Levels of the smeared Cornell potential for strangeonium, bounded by its classical partition function

In the continuum in three dimensions, H = −2∇² + V(r), in GeV and GeV⁻¹, for two quarks of mass 0.5, with V(r) = −0.6 erf(2r)/r + 0.18r. Bound the lowest level E for ℓ = 0, 1, 2, 3, 4, 9 and 10, from integrals of the Boltzmann factor e^(−tV). Errors, in brackets, are relative to the kinetic energy.

Bounds are rounded outwards (lower ones down, upper ones up). Errors come from the printed numbers, unless stated otherwise.

Dividing out r^ℓ makes each of these levels a ground state in D = 3 + 2ℓ dimensions. There the classical partition function is Z = cJ/(2t)^(D/2), with J = ∫r^(D−1) e^(−tV) dr and c = 2^(1−D)/Γ(D/2). Golden–Thompson gives e^(−tE) ≤ Z for every t (Symanzik's bound). One can instead bound the kinetic energy by the density's entropy (log-Sobolev), and then use Gibbs' variational principle. That raises the bound to E ≥ (D ln(e/2) − ln Z)/t, which is exact for an oscillator. For comparison, Hardy's inequality gives E ≥ min[V + 0.5(D − 2)²/r²]. From above, ψ = e^(−tV/2) has the energy ⟨V⟩ + 0.5t²⟨V′²⟩, where V′ = 0.18 + 0.6 erf(2r)/r² − 2.4e^(−4r²)/(√π r). Integrals are enclosed in interval arithmetic, and errors are measured from the middle of a validated node count's interval.

For ℓ = 0, D = 3, c = 1/(2√π) and 0.7023 < E < 0.7024, with a kinetic energy near 0.399.
- Hardy's inequality gives the minimum of V + 0.5/r², at r ≈ 1.2, so E ≥ 0.063 (160%).
- Symanzik, at t = 3.9: J ≈ 19.08 and ln Z ≈ −1.398, so E ≥ 0.358 (86%).
- Log-Sobolev, at t = 3.5: J ≈ 19.695, so tE is at least about 0.9206 + 1.2040, and E ≥ 0.607 (24%). Numerically, Gibbs' step causes 88% of the unrounded error.
- The trial state, at t = 2.5: ⟨V⟩ ≈ 0.8320 and ⟨V′²⟩ ≈ 0.126546, so E ≤ 1.228 (132%).

The log-Sobolev bound in the other sectors:
ℓ | c | t | J | ln Z | lower
1 | 1/(12√π) | 4.9 | 96.437 | −4.1943 | 1.169 (7.9%)
2 | 1/(120√π) | 5.8 | 1024.0 | −7.0069 | 1.578 (3.7%)
3 | 1/(1680√π) | 6.4 | 20118 | −9.5620 | 1.925 (2.4%)
4 | 1/(30240√π) | 6.9 | 568530 | −12.0742 | 2.239 (1.8%)
9 | 1/(670442572800√π) | 8.6 | 3.76933×10¹⁴ | −24.11203 | 3.5530 (0.80%)
10 | 1/(28158588057600√π) | 8.9 | 3.26595×10¹⁶ | −26.62711 | 3.7848 (0.73%)

The other two lower bounds, the trial state's upper bound, and the true level with its uncertified kinetic energy:
ℓ | Hardy | Symanzik | trial state | E between | ⟨T⟩
1 | 0.824 (77%) | 0.872 (67%) | 1.479 (54%) | 1.2082 and 1.2083 | 0.500
2 | 1.279 (53%) | 1.234 (61%) | 1.727 (21%) | 1.6003 and 1.6004 | 0.605
3 | 1.656 (41%) | 1.529 (59%) | 2.017 (11%) | 1.9420 and 1.9421 | 0.706
4 | 1.989 (33%) | 1.791 (58%) | 2.311 (7.2%) | 2.2530 and 2.2531 | 0.801
9 | 3.35 (17%) | 2.87 (57%) | 3.599 (3.0%) | 3.56281 and 3.56282 | 1.22
10 | 3.59 (16%) | 3.06 (57%) | 3.828 (2.6%) | 3.79417 and 3.79418 | 1.29

Hardy beats Symanzik for ℓ = 2, 3, 4, 9 and 10, but never beats log-Sobolev here.